Particular solutions in a convex hexagon

The vertices are A(0, 0), B(6, 1), C(6, 5), D(4, 6), E(1, 6) and F(0, 4), anticlockwise. Enclose the lowest eigenvalues of the continuum −∇² with hard walls.

Bounds are rounded outwards (lower ones down, upper ones up), and the relative error ε is rounded up.

In polar coordinates about a corner, with θ = 0 on the next side and continuous across the polygon, write [ν] = J_ν(0.786r) sin νθ. If ν is a multiple of 180°/angle, this vanishes on both adjacent sides. The sum u of the terms below solves −∇²u = 0.786²u exactly, and is fitted to be small on the walls. Every fit starts from an accurate finite-element estimate of the level.

corner | angle | terms | r, θ at (3, 3) | value there
A | 80.54° | −3.59[2.235] | 4.243, 35.5° | −1.665
B | 99.46° | 0.88[1.810] + 2.41[3.619] | 3.606, 56.3° | 0.272
C | 116.57° | 1.73[1.544] + 0.13[3.088] | 3.606, 60.3° | 0.868
D | 153.43° | 0.92[1.173] + 0.98[2.346] + 1.26[3.519] | 3.162, 71.6° | 0.404
E | 116.57° | 1.2[1.544] + 3.31[3.088] | 3.606, 60.3° | 0.513
F | 153.43° | 0.14[1.173] + 0.99[2.346] − 3.81[3.519] | 3.162, 71.6° | 0.606

side | u at its midpoint, corner by corner | proved bound on its size along the side
AB | 0.098 − 0.651 + 0.804 − 0.238 = 0.013 | 0.032
BC | −0.118 + 0.070 − 1.402 + 1.465 = 0.015 | 0.029
CD | 0.454 + 0.638 − 0.293 − 0.768 = 0.031 | 0.032
DE | −0.2992 + 0.8205 + 0.2638 − 0.7717 = 0.0134 | 0.020
EF | −0.334 − 0.378 + 0.152 + 0.576 = 0.016 | 0.022
FA | −0.900 − 0.375 + 0.410 + 0.861 = −0.004 | 0.032

On the disc of radius 2.45 about (3, 3), the angular mean of u is 0.998 J₀(0.786r), whose square integrates to 0.998²π×2.45²(J₀² + J₁²), with J₀ = 0.267 and J₁ = 0.580 at the rim. So ‖u‖ ≥ 2.76. Then ε = (wall maximum)√area/‖u‖ ≤ 0.032√31/2.76 ≤ 0.065, and Moler–Payne puts a level between 0.786²/(1 ± ε), in [0.580, 0.661]. It is λ₁, since finite elements prove λ₂ ≥ 1.46. Longer sums, with the wavenumber refitted, give:

terms | relative error ε | lower | upper | time
16 | 0.059 | 0.586 | 0.661 | 0.1 s
24 | 0.0023 | 0.6224 | 0.6254 | 0.2 s
32 | 0.00049 | 0.62355 | 0.62417 | 0.2 s
40 | 2.9×10⁻⁵ | 0.623844 | 0.623882 | 0.3 s
48 | 1.4×10⁻⁶ | 0.6238620 | 0.6238639 | 0.3 s

With one corner left out and all 32 terms placed at the others, ε is 0.019 without D (ν = 1.173), 0.019 without F (ν = 1.173), 0.0085 without C (ν = 1.544), 0.0075 without E (ν = 1.544), 0.0027 without B (ν = 1.810) and 0.00087 without A (ν = 2.235).

Higher levels are enclosed in the same way, and numbered by finite-element bounds on their neighbours.

level | the one before ≤ | the next ≥ | ε, 48 terms | enclosure
2 | 0.624 | 1.63 | 5.1×10⁻⁶ | 1.473965 to 1.473981
3 | 1.48 | 2.54 | 7.3×10⁻⁶ | 1.653526 to 1.653551
4 | 1.66 | 2.84 | 3.2×10⁻⁵ | 2.58170 to 2.58188